Completing the square for H₅⁴⁺ as a square pyramid

Nuclei 1–4 (charge 1) are at height z = 0, 1.4 from the z axis, at azimuths 0°, 90°, 180° and 270°; nucleus 5 (charge 1) is at (0,0,1.2). They are held fixed. An electron in ℝ³, at distances r₁, …, r₅ from them, has H = −½Δ − 1/r₁ − … − 1/r₅ in atomic units. We bound its ground energy E from below by an inequality that holds point by point.

Bounds are rounded outwards (lower ones down, upper ones up). Gaps, and the percentages of them closed, come from the printed numbers.

For any real vector field F, ‖∇ψ + Fψ‖² ≥ 0 shows that E is at least the infimum of W = V + ½div F − ½|F|², V being H's potential. With unit vectors uᵢ pointing away from the nuclei, div uᵢ = 2/rᵢ. So F = u₁ + u₂ + u₃ + u₄ + u₅ cancels V exactly, but reaches |F| = 5 far away and proves only E ≥ −12.5.

The point group C₄v makes the sites within {1–4} equivalent. The distances are
site | to 1 | to 2 | to 3 | to 4 | to 5
1 | 0 | 1.98 | 2.8 | 1.98 | 1.84
5 | 1.84 | 1.84 | 1.84 | 1.84 | 0

Keep those cusps but let F = Σ fᵢuᵢ weaken with tᵢ = rᵢ/(rᵢ + 1.5). Then V + ½div F = Σ [(fᵢ − Zᵢ)/rᵢ + ½uᵢ·∇fᵢ], Zᵢ being the charges. Tuning the coefficients, and then searching among round ones nearby, gives
f₁ = 1 − 1.6t₁ − 2.6t₁² + 2.1t₁(t₂+t₄) − 1.4t₁t₃ + 0.7t₁t₅,
f₅ = 1 − 2.2t₅ − 2t₅² + 1.1t₅(t₁+t₂+t₃+t₄),
and the others by symmetry. Far away every t is 1, so Σ fᵢ = 4×0.3 + 1.2 = 2.4 and W = −2.88. At some nearer points, in floating point, with W from the two rounded columns before it:
point | all tᵢ | all fᵢ | V + ½div F | ½F² | W
centroid | 0.49 0.49 0.49 0.49 0.39 | 0.40 0.40 0.40 0.40 0.67 | −2.912 | 0.080 | −2.992
midway 1–5 | 0.38 0.53 0.59 0.53 0.38 | 0.64 0.26 0.29 0.26 0.72 | −2.687 | 0.180 | −2.867
midway 1–2 | 0.40 0.40 0.60 0.60 0.51 | 0.59 0.59 0.25 0.25 0.47 | −2.564 | 0.344 | −2.908
midway 1–3 | 0.48 0.48 0.48 0.48 0.44 | 0.42 0.42 0.42 0.42 0.57 | −2.825 | 0.163 | −2.988
1.5 beyond 1, seen from the centroid | 0.50 0.68 0.74 0.68 0.68 | 0.70 0.15 0.34 0.15 0.52 | −1.062 | 1.654 | −2.716
At a nucleus W stays finite, but can depend on the direction of approach: −2.55 ± 0.16 at 1 and −2.65 ± 0.13 at 5. The lowest value that a search finds is −3.006, at the distances 2.1, 2.1, 2.1, 2.1, 0.40 from the nuclei. Points prove nothing between them, so interval arithmetic covers space, up to symmetry, with about 60000 boxes, and proves W ≥ −3.008 in all of them and beyond. Hence E ≥ −3.008.

W is concave in the coefficients, so tuning them is a convex problem. The proved floors below come from unrounded coefficients, tuned with a penalty on their size and a margin far away to spare boxes; the last column is the optimum without those, on sample points and uncertified. If ten million boxes give no proof, the penalty is raised, and the table counts only the last try. Gaps are measured from the top of −2.9065 ≤ E ≤ −2.9054, which 18 Sturmian shells give in 2.9 s.
terms in fᵢ | coefficients | E ≥ | gap/(−E) | boxes | time | optimum
tᵢ | 2 | −4.55 | 57% | 1000 | 0.4 s | −4.53
up to tᵢ² | 4 | −4.35 | 50% | 2000 | 0.2 s | −4.28
up to tᵢ⁴ | 8 | −3.3 | 14% | 20000 | 0.3 s | −3.27
up to tᵢ², tᵢtⱼ | 8 | −2.994 | 3.0% | 100000 | 0.8 s | −2.989
up to tᵢ³, tᵢtⱼ | 10 | −2.959 | 1.8% | 400000 | 2.1 s | −2.957
up to tᵢ⁴, tᵢtⱼ, tᵢ²tⱼ, tᵢtⱼ² | 20 | −2.935 | 1.0% | 900000 | 3.8 s | −2.934

From the optimum −4.28, two more powers of tᵢ close 73% of the gap, and the products tᵢtⱼ instead close 94%. In the second row, 84% of the optimum's Lagrange multipliers sit within 0.075 of {1–4}, where W swings over −3.36 ± 0.93 with the direction. With the products that swing is ± 0.12. Leaving out one product and its symmetric partners lowers the optimum −2.989 to −3.297 for t₁t₅ (1.84 apart), −3.044 for t₁t₂ (1.98 apart) and −3.022 for t₁t₃ (2.8 apart).